Three different atoms in a one-dimensional trap

Atoms A, B and C of masses 1, 2 and 1 move on a continuous line, each in a harmonic trap with ħ = ω = 1. Pairs repel by gδ(x − x′), with g(AB) = 3, g(AC) = 10 and g(BC) = 1. E is the third level of even parity of the internal motion, without the centre of mass's ½.

Bounds are rounded outwards (lower ones down, upper ones up). Gaps come from the printed numbers.

In mass-scaled coordinates this is a plane oscillator, where a pair of reduced mass μ makes a δ line of strength γ = g√μ: 3√(2/3) = 2.4495 for AB, 10√(1/2) = 7.0711 for AC and 1√(2/3) = 0.81650 for BC. Each ordering fills a wedge of angle φ, with cos²φ = (2/3) × (1/2)/1² = 1/3 (54.736°) for BAC, cos²φ = (2/3) × (2/3)/2² = 1/9 (70.529°) for ABC and cos²φ = (1/2) × (2/3)/1² = 1/3 (54.736°) for ACB. Free levels are 1, 3, 3, 3, 5, 5, 5, 5, …, and hard cores on all three pairs give 1 + 180°/54.736° in ACB, so 3 ≤ E ≤ 4.289.

In the free states with (2, 0), (1, 1) and (0, 2) quanta along and across AB, √π V = 2.4495 × [[1, 0, 0], [0, 0, 0], [0, 0, 1/2]] + 7.0711 × [[1/3, 0, 1/3], [0, 2/3, 1/3], [1/3, 1/3, 1/2]] + 0.81650 × [[11/27, 4/27, 4/27], [4/27, 8/27, −10/27], [4/27, −10/27, 43/54]] ≈ [[5.139, 0.121, 2.478], [0.121, 4.956, 2.055], [2.478, 2.055, 5.410]], with eigenvalues 2.075, 4.912 and 8.519, so first order estimates 3 + 4.912/√π = 5.771, beyond even the hard-core value.

Weinstein weakens each line by letting it act on only n Hermite modes. With G their free resolvent, each negative eigenvalue of 1/γ + G(ε) is a level lifted above ε. Take ε = 3.29 and the mode exp(−x²/2), which leaves 2.79 for the motion across. On one line G = Γ(−1.145)/2Γ(−0.645) = −0.8577. Between lines √π G = Σⱼ C(2j, j) 4⁻ʲ cos²ʲφ/(2j + 1 − ε):
AB and AC: −1/2.29 − (1/6)/0.29 + (1/24)/1.71 + (5/432)/3.71 + (35/10368)/5.71 + …, so the whole series gives G = −0.5547
AB and BC: −1/2.29 − (1/18)/0.29 + (1/216)/1.71 + (5/11664)/3.71 + 4.17×10⁻⁵/5.71 + …, so G = −0.3529
AC and BC: −1/2.29 − (1/6)/0.29 + (1/24)/1.71 + (5/432)/3.71 + (35/10368)/5.71 + …, so G = −0.5547.
On AB, AC and BC, 1/γ + G = [[0.4082 − 0.8577, −0.5547, −0.3529], [−0.5547, 0.1414 − 0.8577, −0.5547], [−0.3529, −0.5547, 1.2247 − 0.8577]], with eigenvalues −1.40, −0.018 and 0.616. Of four free levels under 3.29, two can stay, so E ≥ 3.29. At 3.34, [[−0.296, −0.501, −0.332], [−0.501, −0.563, −0.501], [−0.332, −0.501, 0.520]] lifts one of four, too few.

Rayleigh–Ritz with polynomials in each wedge's polar coordinates gives upper bounds. Gaps are relative to the shift from 3, about 0.865.
n | trial functions | lower | upper | gap | time
1 | hard cores | 3.29 | 4.29 | 116% | 70 ms
2 | 19 | 3.863 | 3.944 | 9.4% | 0.10 s
4 | 61 | 3.86499 | 3.86524 | 0.029% | 0.13 s
8 | 127 | 3.865152 | 3.865217 | 0.0075% | 0.20 s
16 | 271 | 3.865195 | 3.865216 | 0.0024% | 0.38 s
32 | 433 | 3.8652093 | 3.8652160 | 0.00077% | 0.96 s
So 3.8652093 ≤ E ≤ 3.8652160. Eight modes give 3.829 without AB (whose trial ⟨V⟩ is 0.062), 3.705 without AC (whose trial ⟨V⟩ is 0.184) and 3.860 without BC (whose trial ⟨V⟩ is 0.002).

The same methods enclose the other low levels of this symmetry.
level | free | bounds (lower at n = 8) | all cores hard
lowest | 1 | [2.5998, 2.6012] | 1 + 180°/70.529° ≈ 3.552 in ABC
second | 3 | [3.703723, 3.703727] | 1 + 180°/54.736° ≈ 4.289 in BAC
fourth | 3 | [4.4986, 4.5024] | 3 + 180°/70.529° ≈ 5.552 in ABC
fifth | 5 | [5.305996, 5.306001] | 1 + 360°/70.529° ≈ 6.104 in ABC
sixth | 5 | [5.669130, 5.669144] | 3 + 180°/54.736° ≈ 6.289 in BAC

Scaling all couplings:
g(AB), g(AC), g(BC) | lower at n = 16 | upper
0.3, 1, 0.1 | 3.2428948 | 3.2429000
1.5, 5, 0.5 | 3.685130 | 3.685156
6, 20, 2 | 4.0293934 | 4.0294006
30, 100, 10 | 4.2320253 | 4.2320256